Proving the ground-state spin of a seven-site cluster with 11 bonds as the repulsion varies

The seven sites have one orbital each, and the 11 bonds are 1–2–3–4–5–6, 1–4, 1–5, 2–4, 2–5, 3–5 and 5–7. The Hamiltonian is H = −t Σ hᵢⱼ + Σ εᵢnᵢ + U Σ nᵢ↑nᵢ↓, where hᵢⱼ = Σσ (c†ᵢσ cⱼσ + h.c.) hops along a bond. Here t = 1, so energies are in units of t. The site energy εᵢ is 2 on sites 6 and 7, and 0 elsewhere.

E(S) is the finite model's lowest energy with four electrons and total spin S. Which spin is lowest at each point of 0 ≤ U ≤ 4?

Lower bounds are rounded down, intervals where the spin is proved are rounded inwards, and those that contain a crossing outwards. Percentages come from the printed intervals.

The one-electron levels are −3.731, 0, 0.233, 1, 1.573, 2 and 2.925, so four free electrons close a shell below a gap of 0.233. Values on a grid prove nothing in between, but each E is a minimum of functions linear in U, and so is concave. It therefore lies above the chord through any two lower bounds, between their points, and below the straight line ⟨H(U)⟩ of any one trial state, whose slope is that state's number of doubly occupied sites. The lower bounds below come from verified Cholesky factorizations (the numbers of multiplets are 196 for S = 0 and 210 for S = 1; 0.5 s in all), and the lines from the lowest state at each point, rounded upwards.

U | E(0) ≥ | line above E(0) | E(1) ≥ | line above E(1) | other spins ≥
0 | −7.4613 | −7.4612 + 0.9991U | −7.2283 | −7.2282 + 0.5206U | −2.4976
0.6 | −6.9165 | −7.206 + 0.4827U | −6.9299 | −7.2142 + 0.4741U | −2.4976
0.8 | −6.8222 | −7.1906 + 0.4607U | −6.8367 | −7.2035 + 0.4588U | −2.4976
1 | −6.7321 | −7.1722 + 0.4402U | −6.7464 | −7.1899 + 0.4436U | −2.4976
1.5 | −6.5238 | −7.1152 + 0.3944U | −6.5339 | −7.144 + 0.4068U | −2.4976
2 | −6.3367 | −7.0464 + 0.3549U | −6.3394 | −7.0829 + 0.3719U | −2.4976
2.2 | −6.2672 | −7.0164 + 0.3406U | −6.2663 | −7.0548 + 0.3585U | −2.4976
2.5 | −6.1681 | −6.9694 + 0.3206U | −6.1617 | −7.0093 + 0.3391U | −2.4976
3 | −6.0154 | −6.8869 + 0.2906U | −5.9999 | −6.9262 + 0.3089U | −2.4976
4 | −5.7509 | −6.7134 + 0.2407U | −5.7183 | −6.742 + 0.256U | −2.4976

The lines above E(0) from U = 3 and 4 meet at U ≈ 3.477, at a height of −5.8765. The nearest rival chord, under E(1), is at −5.8656 there and clears both ends too, so S = 0 on that whole interval. Between U = 0 and 0.6, the chord under E(1) minus the line −7.4612 + 0.9991U above E(0) goes from 0.2329 to −0.06816, which gives S = 0 from 0 up to 0.46. Between U = 0.6 and 0, the chord under E(0) minus the line −7.2142 + 0.4741U above E(1) goes from 0.01324 to −0.2471, which gives S = 1 from 0.6 down to 0.57. The points were chosen one at a time, each near the middle of a long stretch that was still open. Using every interval's chords and the lines from its two ends, they decide this much:

point added | proved | share of the range left open
0 and 4 | S = 0 on (0, 0.37) and (3.77, 4) | 85%
2 | S = 0 on (0, 0.41) and (3.54, 4); S = 1 on (1.99, 2.03) | 77%
1 | S = 0 on (0, 0.45) and (3.54, 4); S = 1 on (0.96, 1.29) and (1.9, 2.03) | 66%
3 | S = 0 on (0, 0.45) and (2.69, 4); S = 1 on (0.96, 1.29) and (1.9, 2.04) | 44%
2.5 | S = 0 on (0, 0.45) and (2.33, 4); S = 1 on (0.96, 1.29) and (1.9, 2.06) | 35%
1.5 | S = 0 on (0, 0.45) and (2.33, 4); S = 1 on (0.96, 2.06) | 20%
0.8 | S = 0 on (0, 0.45) and (2.33, 4); S = 1 on (0.76, 2.06) | 15%
0.6 | S = 0 on (0, 0.46) and (2.33, 4); S = 1 on (0.57, 2.06) | 9.5%
2.2 | S = 0 on (0, 0.46) and (2.17, 4); S = 1 on (0.57, 2.1) | 4.5%

The singlet and the triplet cross somewhere in 0.46 ≤ U ≤ 0.57. At U = 0.6 their lines' slopes are 0.4827 and 0.4741, so raising U favours the triplet. The triplet and the singlet cross somewhere in 2.10 ≤ U ≤ 2.17. At U = 2.2 their lines' slopes are 0.3585 and 0.3406, so raising U favours the singlet.